A sum of squares for a multi-spin Ising model in a transverse field on the complete bipartite graph of 2 + 3 sites

Each site has a spin ½ with Pauli matrices X, Y, Z, and a string is a product of these. Enclose the lowest eigenvalue E₀ of
  (a) H = −Z₁Z₂Z₃Z₄ − Z₁Z₂Z₃Z₅ − Z₁Z₂Z₄Z₅ − 3X₁ − 3X₂ − 3X₃ − 3X₄ − 3X₅
  (b) H = 4Z₁Z₂Z₃Z₄ + 4Z₁Z₂Z₃Z₅ + 4Z₁Z₂Z₄Z₅ − 3X₁ − 3X₂ − 3X₃ − 3X₄ − 3X₅

Bounds are rounded outwards (lower ones down, upper ones up). Unless stated otherwise, percentages come from the rounded numbers as printed.

(a) Giving each term its own lowest eigenvalue, E₀ ≥ −18. The aim is to write the energy as a constant plus squares A†A, whose means cannot be negative. H is unchanged by the site permutations (3 4 5), (1 2) and (3 4). Average the ground state over the group that these generate, and write ≃ between operators that then have equal means. Then H ≃ −3Z₁Z₂Z₃Z₄ − 6X₁ − 9X₃. In A†A, two strings with real coefficients leave a cross term only if they commute, and a relative factor i reverses that. Take
  A₁ = 4Z₁Z₂Z₃Z₅ − Z₄Z₅ − 4iZ₁Y₂Z₃Z₅
    A₁†A₁ = 33 − 8Z₁Z₂Z₃Z₄ − 32X₂ ≃ 33 − 8Z₁Z₂Z₃Z₄ − 32X₁
  A₂ = 6 − Z₁Z₂Z₄Z₅ − 6X₅
    A₂² = 73 − 12Z₁Z₂Z₄Z₅ − 72X₅ ≃ 73 − 12Z₁Z₂Z₃Z₄ − 72X₃
Let W = 3A₁†A₁ + 2A₂², and compare it with the energy term by term:
operator | coefficient in W | in 16H
Z₁Z₂Z₃Z₄ | 3·(−8) + 2·(−12) = −48 | −48
X₁ | 3·(−32) = −96 | −96
X₃ | 2·(−72) = −144 | −144
1 | 3·33 + 2·73 = 245 | 0
So 16H ≃ W − 245. As ⟨W⟩ ≥ 0, E₀ ≥ −245/16 = −15.3125.

For an upper bound, take the state with X₁ = X₂ = X₃ = X₄ = X₅ = 1. Only products of the fixed strings have nonzero means, so ⟨Z₁Z₂Z₃Z₄⟩ = ⟨Z₁Z₂Z₃Z₅⟩ = ⟨Z₁Z₂Z₄Z₅⟩ = 0. This gives ⟨H⟩ = −3 − 3 − 3 − 3 − 3 = −15.

Hence −15.3125 ≤ E₀ ≤ −15, a gap of 2.1% of the trial energy's depth below the spectrum's mean (at 0). Numerically (uncertified) E₀ ≈ −15.1261, so the lower bound has 60% of the slack. Of the unrounded lower bound's slack in the ground state, in shares rounded to add up, the squares in turn hold 66%, 34%.

(b) Term by term, E₀ ≥ −27. Average as before. Then H ≃ 12Z₁Z₂Z₃Z₄ − 6X₁ − 9X₃. Take
  A₁ = 3 + 12Z₁Z₂Z₄Z₅ + 3Z₃Z₄ + 3Z₃Z₅ + Z₄Z₅ + iZ₁Z₂Y₃Z₄ + iZ₁Z₂Y₃Z₅ − 6iY₁Z₂Z₄Z₅ − 3iZ₁Y₂Z₄Z₅
    A₁†A₁ = 219 + 72Z₁Z₂Z₄Z₅ + 24Z₃Z₄ + 24Z₃Z₅ + 26Z₄Z₅ + 72Z₁Z₂Z₃Z₅ + 72Z₁Z₂Z₃Z₄ + 24Z₁Z₂ − 144X₁ − 72X₂ + 12Z₁Z₂X₃ + 12Z₁Z₂X₃Z₄Z₅ + 36X₁X₂ ≃ 219 + 216Z₁Z₂Z₃Z₄ + 74Z₃Z₄ + 24Z₁Z₂ − 216X₁ + 12Z₁Z₂X₃ + 12Z₁Z₂Z₃Z₄X₅ + 36X₁X₂
  A₂ = 9 + 3Z₁Z₂Z₃Z₄ − 9X₄ − 2Z₃Z₄ + Z₃Z₅ − Z₄Z₅ + 3iZ₁Z₂Y₄Z₅
    A₂†A₂ = 186 + 54Z₁Z₂Z₃Z₄ − 162X₄ − 38Z₃Z₄ + 22Z₃Z₅ − 22Z₄Z₅ − 12Z₁Z₂ + 60Z₁Z₂Z₄Z₅ − 6Z₁Z₂Z₃Z₅ − 12Z₁Z₂Z₃X₄Z₅ − 6Z₁Z₂X₄ ≃ 186 + 108Z₁Z₂Z₃Z₄ − 162X₃ − 38Z₃Z₄ − 12Z₁Z₂ − 12Z₁Z₂Z₃Z₄X₅ − 6Z₁Z₂X₃
Let W = A₁†A₁ + 2A₂†A₂:
operator | in W | in 36H
Z₁Z₂Z₃Z₄ | 216 + 2·108 = 432 | 432
X₁ | −216 | −216
X₃ | 2·(−162) = −324 | −324
Z₃Z₄ | 74 + 2·(−38) = −2 | 0
Z₁Z₂ | 24 + 2·(−12) = 0 | 0
Z₁Z₂X₃ | 12 + 2·(−6) = 0 | 0
Z₁Z₂Z₃Z₄X₅ | 12 + 2·(−12) = −12 | 0
X₁X₂ | 36 | 0
1 | 219 + 2·186 = 591 | 0
So 36H ≃ W − 591 + 2Z₃Z₄ + 12Z₁Z₂Z₃Z₄X₅ − 36X₁X₂. As ⟨W⟩ ≥ 0 and no string's mean exceeds 1 in size, E₀ ≥ (−591 − 2 − 12 − 36)/36 = −641/36 ≥ −17.8056.

For an upper bound, start from the state with X₁ = X₂ = X₃ = X₄ = X₅ = 1. With c = cos θ and s = sin θ, U = exp(iθG/2) has U†PU = cP + i·sPG if P anticommutes with G. Apply U in turn for
  G = Z₁Z₂Y₄Z₅, c₁ = 24/25, s₁ = −7/25
  G = Z₁Z₂Y₃Z₅, c₂ = 24/25, s₂ = −7/25
  G = Z₁Z₂Z₃Y₄, c₃ = 24/25, s₃ = −7/25
Only products of the fixed strings have nonzero means in the starting state, so ⟨Z₁Z₂Z₃Z₄⟩ = c₁s₃ = −168/625, ⟨Z₁Z₂Z₃Z₅⟩ = s₂ = −7/25, ⟨Z₁Z₂Z₄Z₅⟩ = s₁c₃ = −168/625, ⟨X₁⟩ = ⟨X₂⟩ = c₁c₂c₃ = 13824/15625, ⟨X₃⟩ = c₂c₃ = 576/625, ⟨X₄⟩ = c₁c₃ = 576/625, ⟨X₅⟩ = c₁c₂ = 576/625. This gives ⟨H⟩ = 4·(−168/625) + 4·(−7/25) + 4·(−168/625) − 3·(13824/15625) − 3·(13824/15625) − 3·(576/625) − 3·(576/625) − 3·(576/625) ≤ −16.8732.

Hence −17.8056 ≤ E₀ ≤ −16.8732, a gap of 5.5% of the trial energy's depth below the spectrum's mean (at 0). Numerically E₀ ≈ −17.3395, so the upper bound has 50% of the slack. The squares hold 19%, 12%, and the leftover terms 69%.